A particle in a floor plan of 14 rectangles

· · A B · ·
· · C D E F
G H I J · ·
K L M · · ·
· N · · · ·

The columns are 1, 1, 1, 2, 2 and 3 wide, and the rows, from the top, 2, 3, 2, 2 and 3 high. Bound the lowest eigenvalue λ of the continuum −∇² in the lettered region, with ψ = 0 on its walls. Which shared edges matter most to the lower bound?

Bounds are rounded outwards (lower ones down, upper ones up). Gaps and losses come from the printed bounds.

Enlarging the region lowers λ, so the enclosing 10×12 box gives λ ≥ π²(1/100 + 1/144) ≥ 0.1672. Rounding it into a disc of the same area 49 also lowers it (Faber–Krahn), so λ ≥ 2.4048²π/49 ≥ 0.3707. Along a wall-to-wall chord of length ℓ, the kinetic energy is at least π²/ℓ² per unit probability. Summed over the axis-parallel chords through a point, 1/ℓ² is 1/81 + 1/64 = 145/5184 in C; 1/64 + 1/49 = 113/3136 in D; 1/81 + 1/25 = 106/2025 in I; 1/49 + 1/25 = 74/1225 in H and J; 1/25 + 1/16 = 41/400 in G; 1/81 + 1/9 = 10/81 in A and M; and no less in B, E, F, K, L and N. So λ ≥ 145π²/5184 ≥ 0.2760.

The inscribed 8×3 rectangle CDEF gives λ ≤ 73π²/576 ≤ 1.251. A better trial state mixes the normalized ground states of three rectangles, each extended by zero: u₁ on CDEF (8×3, level 1.251), u₂ on ABCDIJ (3×7, level 1.299) and u₃ on GHIKLM (3×4, level 1.714). Where they overlap, (∫uᵢuⱼ, ∫∇uᵢ·∇uⱼ) is (0.334, 0.119) for u₁u₂; (0.0163, −0.0881) for u₂u₃. These are rounded to the safe side, and ψ = 10u₁ + 9u₂ + u₃ has ∫ψ² ≥ 242.4134 and ∫|∇ψ|² ≤ 251.8672, so λ ≤ 1.039.

Hersch's method gives each shared edge its own number p, and adds p∫ψ² over that edge to the energy on one side and −p∫ψ² on the other, which changes nothing in total. Each rectangle then separates into intervals with these Robin coefficients at their ends (∞ at walls), and λ is at least the lowest rectangle's level. The table gives each interval's two coefficients and its ground state, with rounded constants and coordinates measured within the rectangle, and adds up the exact levels, each rounded down.

rectangle | x ends: ground state | y ends: ground state | level ≥
A | (∞, −0.84): sin(0.682x) | (−0.24, ∞): sin(0.593(2−y)) | 0.464 + 0.351 = 0.815
B | (0.84, ∞): sin(1.11(2−x)) | (−0.75, ∞): sinh(0.644(2−y)) | 1.230 − 0.415 = 0.815
C | (∞, −0.7): sin(0.921x) | (−0.22, 0.24): sinh(0.213(3−y) + 1.4) | 0.847 − 0.046 = 0.801
D | (0.7, 0.54): cos(0.713x − 0.78) | (0.45, 0.75): cos(0.544y − 0.69) | 0.507 + 0.296 = 0.803
E | (−0.54, 0.58): sinh(0.535(2−x) + 1.6) | (∞, ∞): sin(πy/3) | −0.287 + 1.096 = 0.809
F | (−0.58, ∞): sinh(0.535(3−x)) | (∞, ∞): sin(πy/3) | −0.287 + 1.096 = 0.809
G | (∞, −0.99): sin(0.173x) | (0.17, ∞): sin(0.881(2−y)) | 0.029 + 0.775 = 0.804
H | (0.99, −0.63): sinh(0.486x + 0.54) | (0.54, ∞): sin(1.03(2−y)) | −0.236 + 1.055 = 0.819
I | (0.63, −0.13): cos(0.598x − 0.81) | (1.09, 0.22): sin(0.669y + 0.55) | 0.357 + 0.447 = 0.804
J | (0.13, ∞): sin(0.860(2−x)) | (∞, −0.45): sin(0.271y) | 0.740 + 0.073 = 0.813
K | (∞, −0.87): sin(0.616x) | (∞, −0.17): sin(0.659y) | 0.380 + 0.434 = 0.814
L | (0.87, 0.25): cos(0.978x − 0.73) | (3.01, −0.54): sinh(0.389y + 0.13) | 0.955 − 0.152 = 0.803
M | (−0.25, ∞): sin(1.39(1−x)) | (∞, −1.09): sinh(1.06y) | 1.941 − 1.122 = 0.819
N | (∞, ∞): sin(πx) | (∞, −3.01): sinh(3.01y) | 9.869 − 9.061 = 0.808

Hence λ ≥ 0.801, set by C. Subdividing tightens this. Each row below uses the optimal p on its grid for the lower bound, and Rayleigh–Ritz with piecewise biquadratic functions for the upper one. Graded parts grow as 1:3:5:… from both ends.

parts per side | numbers p | functions | lower | upper | gap/upper | time
1 | 17 | 35 | 0.807 | 0.921 | 12% | 10 ms
2 equal | 90 | 181 | 0.841 | 0.912 | 7.8% | 30 ms
4 equal | 404 | 809 | 0.872 | 0.905 | 3.6% | 60 ms
8 equal | 1704 | 3409 | 0.887 | 0.903 | 1.8% | 0.2 s
8 graded | 1704 | 3409 | 0.8940 | 0.9012 | 0.80% | 0.2 s
16 graded | 6992 | 13985 | 0.8988 | 0.9010 | 0.24% | 1.2 s

The certificate's 0.801 closes 81% of the gap between Faber–Krahn's 0.3707 and the upper bound 0.9010.

The undivided rectangles give 0.8071 with optimal p. Here one edge at a time is held at p = 0, a plain Neumann cut, and the others are re-optimized.

edge | size of its best p | λ ≥ | loss
D–E | 0.54 | 0.6147 | 0.1924
C–D | 0.70 | 0.6233 | 0.1838
B–D | 0.76 | 0.6946 | 0.1125
D–J | 0.46 | 0.7192 | 0.0879
H–I | 0.64 | 0.7663 | 0.0408
A–B | 0.84 | 0.7740 | 0.0331
E–F | 0.58 | 0.7838 | 0.0233
I–M | 1.09 | 0.7843 | 0.0228
G–H | 0.99 | 0.7897 | 0.0174
K–L | 0.87 | 0.7963 | 0.0108
H–L | 0.54 | 0.8000 | 0.0071
I–J | 0.13 | 0.8016 | 0.0055
C–I | 0.22 | 0.8032 | 0.0039
L–N | 3.01 | 0.8039 | 0.0032

No other edge costs more than the last row. The largest p, 3.01 at L–N, isn't the most needed: its two rectangles hold 0.2% of the best trial state, and those of D–E hold 74%.